Certified correlations of the spin-(½, 5/2, ½) Heisenberg trimerized chain with a field along z

Each cell n ∈ ℤ has spins aₙ, bₙ and cₙ of lengths ½, 5/2 and ½ (ħ = 1), and

H = Σₙ [aₙ·bₙ + bₙ·cₙ + 1.5 cₙ·aₙ₊₁ − 0.75 (aᶻₙ + bᶻₙ + cᶻₙ)].

Bound the mean of O = aᶻₙ, averaged over n, in every ground state, and then other correlations.

Bounds are rounded outwards (lower ones down, upper ones up). Widths come from the printed bounds.

The spectrum of O runs from −0.5 to 0.5. A matrix-product state of bond dimension χ = 48 has energy at most U = −4.6134 per cell. A ground state of H is a trial state for H + tΣₙO, so if that operator's energy is at least L(t), then t⟨O⟩ ≥ L(t) − U.

For t = 1, that operator is the sum of the translates of

K = 0.25 a₁·b₁ + 0.75 a₂·b₂ + b₁·c₁ + 1.5 c₁·a₂ − 0.5 aᶻ₁ + 0.75 aᶻ₂ − 0.75 bᶻ₁ − 0.75 cᶻ₁.

The lowest sectors of K begin at −4.859 for total Sᶻ = 3/2, −4.890 for 5/2 and −4.909 for 7/2. So ⟨O⟩ ≥ (−4.909 + 4.6134)/1 ≥ −0.296.

For t = −0.5, take

K = 0.4 a₁·b₁ + 0.6 a₂·b₂ + b₁·c₁ + 1.5 c₁·a₂ − 0.8 aᶻ₁ − 0.45 aᶻ₂ − 0.6 bᶻ₁ − 0.15 bᶻ₂ − 0.75 cᶻ₁.

The lowest sectors of K begin at −4.537 for total Sᶻ = 3/2, −4.576 for 5/2 and −4.579 for 7/2. So ⟨O⟩ ≤ (−4.579 + 4.6134)/(−0.5) ≤ −0.068.

Averaged over translations, any state's density matrix on the consecutive sites a₁, b₁, c₁, a₂, b₂, c₂, a₃ (written a₁…a₃) has equal marginals on its first and last four spins. Minimizing the energy over all such matrices, at round values of t picked with hindsight from the optimization below, gives:

t | L(t) | ⟨O⟩
−1 | −4.501 | ≤ −0.112
−0.5 | −4.542 | ≤ −0.142
−0.2 | −4.5857 | ≤ −0.138
0.2 | −4.6651 | ≥ −0.259
0.5 | −4.739 | ≥ −0.252
1 | −4.884 | ≥ −0.271

With t optimized for each side (in places only coarsely), and shown rounded, the interval closes as follows. Each row rests on separate certificates, which are not printed. Widths are fractions of the operator's spectral range.

best cluster tried of each length, by L(0) | L(0) | best t found (lower, upper) | ⟨O⟩ | width | time
a₁…a₂ | −4.742 | 1.63, −1.263 | −0.349 to 0.028 | 38% | 0.1 s
a₁…b₂ | −4.640 | 0.66, −0.58 | −0.277 to −0.106 | 17% | 1 s
b₁…a₃ | −4.637 | 0.62, −0.554 | −0.273 to −0.111 | 16% | 3 s
a₁…a₃ | −4.6226 | 0.429, −0.42 | −0.249 to −0.145 | 10% | 58 s

Without any U, a₁…a₃ allows −0.5 to 0.5; with U = −3.632 (χ = 1), −0.5 to 0.353; with U = −4.548 (χ = 2), −0.334 to −0.047; with U = −4.6116 (χ = 4), −0.253 to −0.141 (valid, but not optimal).

The same method bounds other means. The last two columns, from the density matrix that gives L(0) and from the trial state, are uncertified.

operator | spectral range | proved on a₁…a₃ | width | at L(0) | trial state
aₙ·bₙ | 3 | −1.710 to −1.601 | 3.6% | −1.664 | −1.671
cₙ·aₙ₊₁ | 1 | −0.182 to −0.055 | 13% | −0.117 | −0.098
aᶻₙ | 1 | −0.249 to −0.145 | 10% | −0.199 | −0.204
bᶻₙ | 5 | 1.812 to 1.973 | 3.2% | 1.894 | 1.908
(bᶻₙ)² | 6 | 3.839 to 4.359 | 8.7% | 4.099 | 4.144
aᶻₙbᶻₙ | 2.5 | −0.701 to −0.516 | 7.4% | −0.610 | −0.622
aˣₙbˣₙ + aʸₙbʸₙ | 3 | −1.110 to −0.990 | 4.0% | −1.054 | −1.048
cᶻₙaᶻₙ₊₁ | 0.5 | −0.022 to 0.036 | 12% | 0.007 | 0.011
cˣₙaˣₙ₊₁ + cʸₙaʸₙ₊₁ | 1 | −0.165 to −0.084 | 8.1% | −0.124 | −0.109

These averages over n have consequences. The spins aₙ and bₙ are entangled for at least some n, as −1.601 < −1.25, the limit for separable states. The sign of ⟨cᶻₙaᶻₙ₊₁⟩ stays open.